A lower bound worked in full for HBF⁺ with F–B–H at 105°, (4e, 4o)

The model geometry is linear, with these bond lengths in Å: B–F 1.21; B–H 1.19. From there the angle F–B–H is set to 105°. H is the Coulomb Hamiltonian of 4 electrons in the 4 natural orbitals of a ¹A′ CASSCF/cc-pVDZ solution, with 5 inner orbitals (5 a′) kept full.

Orbitals (Cs labels; main atomic weights; outer means beyond the valence shells):
1 (a″): F 2pπ
2 (a′): in-plane π(B–F); F 2p 84%, B 2p 10%
3 (a′): in-plane π*(B–F); B 2p 42%, B 2s 17%, non-valence 28%
4 (a″): partly outer

With E_pq = Σ_σ a†_pσ a_qσ, and leaving out the constant energy of the nuclei and inner orbitals, H = Σ h_pq E_pq + ½ Σ (pq|rs)(E_pq E_rs − δ_qr E_ps). The integrals below, rounded to whole millihartrees (mEh), define this finite model, whose lower bounds say nothing about the continuum. Those not related to them by permutation symmetry are zero.
h₁₁ = −3301, h₂₂ = −3374, h₃₃ = −2110, h₄₄ = −1955, h₁₄ = −621, h₂₃ = 621
(11|11) = 817, (22|22) = 815, (33|33) = 681, (44|44) = 603, (11|22) = 733, (11|33) = 625, (11|44) = 661, (22|33) = 699, (22|44) = 616, (33|44) = 575
(12|12) = 42, (13|13) = 22, (14|14) = 182, (23|23) = 201, (24|24) = 22, (34|34) = 38
(11|14) = 236, (11|23) = −207, (12|13) = −14, (12|24) = 9, (12|34) = −32, (13|24) = −21, (13|34) = 4, (14|22) = 191, (14|23) = −150, (14|33) = 130, (14|44) = 144, (22|23) = −211, (23|33) = −120, (23|44) = −123, (24|34) = 3

Enclose its lowest singlet energy E by a trial state and a certificate short enough to check.

Energy bounds are rounded outwards (lower ones down, upper ones up), and floors on eigenvalues and the certificate's constant are rounded down. Gaps come from the printed energies.

The determinant Φ with occupations |2200⟩ has E₀ = 2h₁₁ + 2h₂₂ + (11|11) + (22|22) + 4(11|22) − 2(12|12) = −8870. These orthogonal functions have its spin:
E₃₂E₄₁Φ, with squared norm 4 and coupling to Φ −2(13|24) + 4(14|23) = −558
E₃₂²Φ/2, with coupling to Φ (23|23) = 201, lies −2h₂₂ + 2h₃₃ − (22|22) + (33|33) − 4(11|22) + 4(11|33) + 2(12|12) − 2(13|13) = 2002 above it
E₄₁²Φ/2, with coupling to Φ (14|14) = 182
On Φ and these, H − E₀ has the lower triangle [0; −558, 9440; 201, −536, 2002; 182, −536, 0, 2050]. The coefficients 1, 0.05, −0.08, −0.07 give E ≤ −8870 − 58.9422/1.0213 ≤ −8927.71. Full CI, which is numerically exact, gives E ≤ −8930.718, so the correlation energy E₀ − E is 60.718 mEh.

On 4 electrons, H is a sum over pairs of K = (h + h′)/3 + v, where h and h′ act on the pair's two electrons and v is their repulsion. A singlet has on average 3 singlet and 3 triplet pairs. Each costs at least K's lowest eigenvalue for its spin (the D condition). The normalized pair 11 has 2×(−3301)/3 + 817 = −1383.7, and 12 has (−3301 − 3374)/3 + 733 ± 42. Here are K's blocks, as rounded lower triangles, each with a floor on its eigenvalues that was proved by exact elimination.
Singlet 11, 14, 22, 23, 33, 44: [−1383.7; 41.0, −909.0; 42.0, 12.7, −1434.3; −19.8, −53.0, −5.7, −928.0; 22.0, 5.7, 201.0, 123.0, −725.7; 182.0, −89.1, 22.0, 4.2, 38.0, −700.3] ≥ −1502.9
Singlet 12, 13, 24, 34: [−1450.0; −14.0, −1156.7; −7.0, −182.0, −1138.3; −171.0, −73.0, 87.0, −742.0] ≥ −1492.0
Triplet 12, 13, 24, 34: [−1534.0; 14.0, −1200.7; 25.0, 118.0, −1182.3; 129.0, 81.0, 81.0, −818.0] ≥ −1556.9
Triplet 14, 23: [−1273.0; −11.0, −1330.0] ≥ −1332.1
So E ≥ −3×1502.9 − 3×1556.9 = −9179.4, a gap of 410% of the correlation energy.

Holes give the Q condition. The full shell has the Fock elements F₁₁ = −3301 + 817 + 2×733 − 42 + 2×625 − 22 + 2×661 − 182 = 1308, F₂₂ = −3374 + 815 + 2×733 − 42 + 2×699 − 201 + 2×616 − 22 = 1272, F₃₃ = −2110 + 681 + 2×625 − 22 + 2×699 − 201 + 2×575 − 38 = 2108, F₄₄ = −1955 + 603 + 2×661 − 182 + 2×616 − 22 + 2×575 − 38 = 2110, F₁₄ = 388 and F₂₃ = −359, and the energy tr(h + F) = −3942. Its 4 holes have −F for h and the same repulsion, and form 3 singlet and 3 triplet pairs.
Singlet 11, 14, 22, 23, 33, 44: [−55.0; 150.8, −296.3; 42.0, 12.7, −33.0; −19.8, −53.0, −129.2, −226.7; 22.0, 5.7, 201.0, −0.5, −724.3; 182.0, 20.7, 22.0, 4.2, 38.0, −803.7] ≥ −856.5
Singlet 12, 13, 24, 34: [−85.0; −101.3, −491.7; 70.7, −182.0, −489.3; −171.0, 4.7, −0.3, −793.0] ≥ −833.3
Triplet 12, 13, 24, 34: [−169.0; −73.3, −535.7; −52.7, 118.0, −533.3; 129.0, 3.3, −6.3, −869.0] ≥ −892.8
Triplet 14, 23: [−660.3; −11.0, −628.7] ≥ −663.8
So E ≥ −3942 − 3×856.5 − 3×892.8 = −9189.9, a gap of 427%.

Subtracting squares first does better. Let γ_pq = ⟨E_pq⟩ and Γ_pq,rs = Σ_στ ⟨a†_pσ a†_qτ a_sτ a_rσ⟩ = Γ_qp,sr = Γ_rs,pq in a real state, so that ⟨H⟩ = Σ h_pq γ_pq + ½ Σ (pr|qs) Γ_pq,rs. ‖B‖² is ⟨B†B⟩ summed over any spin components, and P†_pq = a†_p↑a†_q↓ + a†_q↑a†_p↓ (one term if p = q).
s₁ = ‖E₁₄ − 0.56E₂₃ − 0.16E₃₂ + 0.15E₄₁‖² = 0.0225γ₁₁ + 0.0256γ₂₂ + 0.3136γ₃₃ + γ₄₄ + 1.0225Γ₁₄,₄₁ + 0.3392Γ₂₃,₃₂ + 0.3Γ₁₁,₄₄ − 0.488Γ₁₂,₄₃ − 1.168Γ₁₃,₄₂ + 0.1792Γ₂₂,₃₃
s₂ = ‖E₂₁ − 0.97E₃₄ − 0.93E₁₃‖² = γ₁₁ + 0.8649γ₃₃ + 0.9409γ₄₄ + Γ₁₂,₂₁ + 0.8649Γ₁₃,₃₁ + 0.9409Γ₃₄,₄₃ − 1.86Γ₁₁,₂₃ − 1.94Γ₁₃,₂₄ + 1.8042Γ₁₄,₃₃
s₃ = ‖P†₂₂ + 0.14P†₁₁ + 0.11P†₃₃ + 0.03P†₄₄‖² = 1.0326 − 0.0196γ₁₁ − γ₂₂ − 0.0121γ₃₃ − 0.0009γ₄₄ + 0.0098Γ₁₁,₁₁ + 0.5Γ₂₂,₂₂ + 0.00605Γ₃₃,₃₃ + 0.00045Γ₄₄,₄₄ + 0.14Γ₁₁,₂₂ + 0.0154Γ₁₁,₃₃ + 0.0042Γ₁₁,₄₄ + 0.11Γ₂₂,₃₃ + 0.03Γ₂₂,₄₄ + 0.0033Γ₃₃,₄₄
s₄ = ‖P†₁₁ + 0.2P†₁₄ + 0.09P†₄₄‖² = 1.0881 − 1.04γ₁₁ − 0.0481γ₄₄ − 0.436γ₁₄ + 0.5Γ₁₁,₁₁ + 0.04Γ₁₄,₁₄ + 0.04Γ₁₄,₄₁ + 0.00405Γ₄₄,₄₄ + 0.4Γ₁₁,₁₄ + 0.09Γ₁₁,₄₄ + 0.036Γ₁₄,₄₄
s₅ = ‖P†₁₂ − 0.21P†₁₃ − 0.08P†₃₄‖² = 2.101 − 1.0441γ₁₁ − γ₂₂ − 0.0505γ₃₃ − 0.0064γ₄₄ − 0.0336γ₁₄ + 0.42γ₂₃ + Γ₁₂,₁₂ + Γ₁₂,₂₁ + 0.0441Γ₁₃,₁₃ + 0.0441Γ₁₃,₃₁ + 0.0064Γ₃₄,₃₄ + 0.0064Γ₃₄,₄₃ − 0.42Γ₁₂,₁₃ − 0.42Γ₁₂,₃₁ − 0.16Γ₁₂,₃₄ − 0.16Γ₁₂,₄₃ + 0.0336Γ₁₃,₃₄ + 0.0336Γ₁₃,₄₃
s₆ = ‖E₁₃ + 0.53E₂₁ − 0.41E₃₄‖² = 0.2809γ₁₁ + γ₃₃ + 0.1681γ₄₄ + 0.2809Γ₁₂,₂₁ + Γ₁₃,₃₁ + 0.1681Γ₃₄,₄₃ + 1.06Γ₁₁,₂₃ − 0.4346Γ₁₃,₂₄ − 0.82Γ₁₄,₃₃
s₇ = ‖E₂₃ + 0.32E₄₄ − 0.11E₄₁ + 0.1E₃₂‖² = 0.0121γ₁₁ + 0.01γ₂₂ + γ₃₃ + 0.1024γ₄₄ − 0.0704γ₁₄ + 0.0121Γ₁₄,₄₁ + 1.01Γ₂₃,₃₂ + 0.1024Γ₄₄,₄₄ − 0.22Γ₁₂,₄₃ − 0.022Γ₁₃,₄₂ − 0.0704Γ₁₄,₄₄ + 0.2Γ₂₂,₃₃ + 0.704Γ₂₄,₃₄
s₈ = ‖P†₂₂ − 0.7P†₂₃‖² = 1.98 − 1.49γ₂₂ − 0.49γ₃₃ + 1.4γ₂₃ + 0.5Γ₂₂,₂₂ + 0.49Γ₂₃,₂₃ + 0.49Γ₂₃,₃₂ − 1.4Γ₂₂,₂₃
s₉ = ‖E₂₄ + 0.13E₁₂‖² = 0.0169γ₂₂ + γ₄₄ + 0.0169Γ₁₂,₂₁ + Γ₂₄,₄₂ + 0.26Γ₁₄,₂₂
s₁₀ = ‖P†₁₁ − 0.14P†₂₂ + 0.09P†₄₄ + 0.02P†₃₃‖² = 1.0281 − γ₁₁ − 0.0196γ₂₂ − 0.0004γ₃₃ − 0.0081γ₄₄ + 0.5Γ₁₁,₁₁ + 0.0098Γ₂₂,₂₂ + 0.0002Γ₃₃,₃₃ + 0.00405Γ₄₄,₄₄ − 0.14Γ₁₁,₂₂ + 0.02Γ₁₁,₃₃ + 0.09Γ₁₁,₄₄ − 0.0028Γ₂₂,₃₃ − 0.0126Γ₂₂,₄₄ + 0.0018Γ₃₃,₄₄

In ⟨H⟩ − 409s₁ − 69s₂ − 324s₃ − 280s₄ − 103s₅ − 90.9s₆ − 273s₇ − 33.8s₈ − 79.3s₉ − 40s₁₀, these coefficients change:
constant: −1.0326×324 − 1.0881×280 − 2.101×103 − 1.98×33.8 − 1.0281×40 ≥ −963.69
γ₁₁: −3301 − 0.0225×409 − 69 + 0.0196×324 + 1.04×280 + 1.0441×103 − 0.2809×90.9 − 0.0121×273 + 40 ≈ −2962.95
γ₂₂: −3374 − 0.0256×409 + 324 + 103 − 0.01×273 + 1.49×33.8 − 0.0169×79.3 + 0.0196×40 ≈ −2910.39
γ₃₃: −2110 − 0.3136×409 − 0.8649×69 + 0.0121×324 + 0.0505×103 − 90.9 − 273 + 0.49×33.8 + 0.0004×40 ≈ −2636.14
γ₄₄: −1955 − 409 − 0.9409×69 + 0.0009×324 + 0.0481×280 + 0.0064×103 − 0.1681×90.9 − 0.1024×273 − 79.3 + 0.0081×40 ≈ −2536.71
γ₁₄: −1242 + 0.436×280 + 0.0336×103 + 0.0704×273 = −1097.24
γ₂₃: 1242 − 0.42×103 − 1.4×33.8 = 1151.42
Γ₁₁,₁₁: 408.5 − 0.0098×324 − 0.5×280 − 0.5×40 ≈ 245.32
Γ₁₂,₁₂: 733 − 103 = 630
Γ₁₂,₂₁: 42 − 69 − 103 − 0.2809×90.9 − 0.0169×79.3 ≈ −156.87
Γ₁₃,₁₃: 625 − 0.0441×103 ≈ 620.46
Γ₁₃,₃₁: 22 − 0.8649×69 − 0.0441×103 − 90.9 ≈ −133.12
Γ₁₄,₁₄: 661 − 0.04×280 = 649.8
Γ₁₄,₄₁: 182 − 1.0225×409 − 0.04×280 − 0.0121×273 ≈ −250.71
Γ₂₂,₂₂: 407.5 − 0.5×324 − 0.5×33.8 − 0.0098×40 ≈ 228.21
Γ₂₃,₂₃: 699 − 0.49×33.8 ≈ 682.44
Γ₂₃,₃₂: 201 − 0.3392×409 − 1.01×273 − 0.49×33.8 ≈ −230.02
Γ₂₄,₄₂: 22 − 79.3 = −57.3
Γ₃₃,₃₃: 340.5 − 0.00605×324 − 0.0002×40 ≈ 338.53
Γ₃₄,₃₄: 575 − 0.0064×103 ≈ 574.34
Γ₃₄,₄₃: 38 − 0.9409×69 − 0.0064×103 − 0.1681×90.9 ≈ −42.86
Γ₄₄,₄₄: 301.5 − 0.00045×324 − 0.00405×280 − 0.1024×273 − 0.00405×40 ≈ 272.1
Γ₁₁,₁₄: 472 − 0.4×280 = 360
Γ₁₁,₂₂: 42 − 0.14×324 + 0.14×40 = 2.24
Γ₁₁,₂₃: −28 + 1.86×69 − 1.06×90.9 ≈ 3.99
Γ₁₁,₃₃: 22 − 0.0154×324 − 0.02×40 ≈ 16.21
Γ₁₁,₄₄: 182 − 0.3×409 − 0.0042×324 − 0.09×280 − 0.09×40 ≈ 29.14
Γ₁₂,₁₃: −414 + 0.42×103 = −370.74
Γ₁₂,₃₁: −28 + 0.42×103 = 15.26
Γ₁₂,₃₄: −42 + 0.16×103 = −25.52
Γ₁₂,₄₃: −300 + 0.488×409 + 0.16×103 + 0.22×273 ≈ −23.87
Γ₁₃,₂₄: −64 + 1.94×69 + 0.4346×90.9 ≈ 109.37
Γ₁₃,₃₄: 8 − 0.0336×103 ≈ 4.54
Γ₁₃,₄₂: −300 + 1.168×409 + 0.022×273 ≈ 183.72
Γ₁₃,₄₃: 260 − 0.0336×103 ≈ 256.54
Γ₁₄,₂₂: 18 − 0.26×79.3 ≈ −2.62
Γ₁₄,₃₃: 8 − 1.8042×69 + 0.82×90.9 ≈ −41.95
Γ₁₄,₄₄: 288 − 0.036×280 + 0.0704×273 ≈ 297.14
Γ₂₂,₂₃: −422 + 1.4×33.8 = −374.68
Γ₂₂,₃₃: 201 − 0.1792×409 − 0.11×324 − 0.2×273 + 0.0028×40 ≈ 37.58
Γ₂₂,₄₄: 22 − 0.03×324 + 0.0126×40 ≈ 12.78
Γ₂₄,₃₄: −246 − 0.704×273 ≈ −438.19
Γ₃₃,₄₄: 38 − 0.0033×324 − 0.0018×40 ≈ 36.86
Sharing each, unrounded, among its equal moments gives new integrals, and a new K.
Singlet 11, 14, 22, 23, 33, 44: [−1484.65; −4.06, −1434.13; 2.24, −1.85, −1483.85; 2.82, −53.00, 6.45, −1396.43; 16.21, −29.66, 37.58, 101.69, −1080.36; 29.14, −48.51, 12.78, 4.24, 36.86, −1146.94] ≥ −1487.73
Singlet 12, 13, 24, 34: [−1484.65; 14.16, −1379.03; 17.13, 146.54, −1257.00; −24.69, −52.33, −24.19, −1192.81] ≥ −1487.74
Triplet 12, 13, 24, 34: [−1170.91; −1.10, −1112.78; 0.87, −37.18, −1142.40; −0.83, 56.87, −30.19, −1107.08] ≥ −1170.94
Triplet 14, 23: [−932.71; −11.00, −936.38] ≥ −945.71
So E ≥ −963.69 − 3×1487.74 − 3×1170.94 = −8939.73, a gap of 15%, and with the short trial state −8939.73 ≤ E ≤ −8927.71.

What each square buys, with the weights optimized afresh each time:
square | E ≥ with those up to it | E ≥ with all but it
s₁ | −9095.7 | −9074.7
s₂ | −9077.1 | −8975.7
s₃ | −9061.3 | −9022.6
s₄ | −9048.6 | −9018.7
s₅ | −8999.4 | −9022.5
s₆ | −8978.4 | −8968.9
s₇ | −8951.6 | −8974.8
s₈ | −8944.7 | −8948.2
s₉ | −8941.0 | −8944.7
s₁₀ | −8939.5 | −8941.0

A semidefinite program over all squares of aa, a†a† and a†a (DQG) certifies −8931.599 (a gap of 1.5%, in 0.03 s). Adding T1 and T2′, the sums of two squares of cubic operators whose three-electron terms cancel, gives −8930.880 (a gap of 0.27%, in 0.09 s).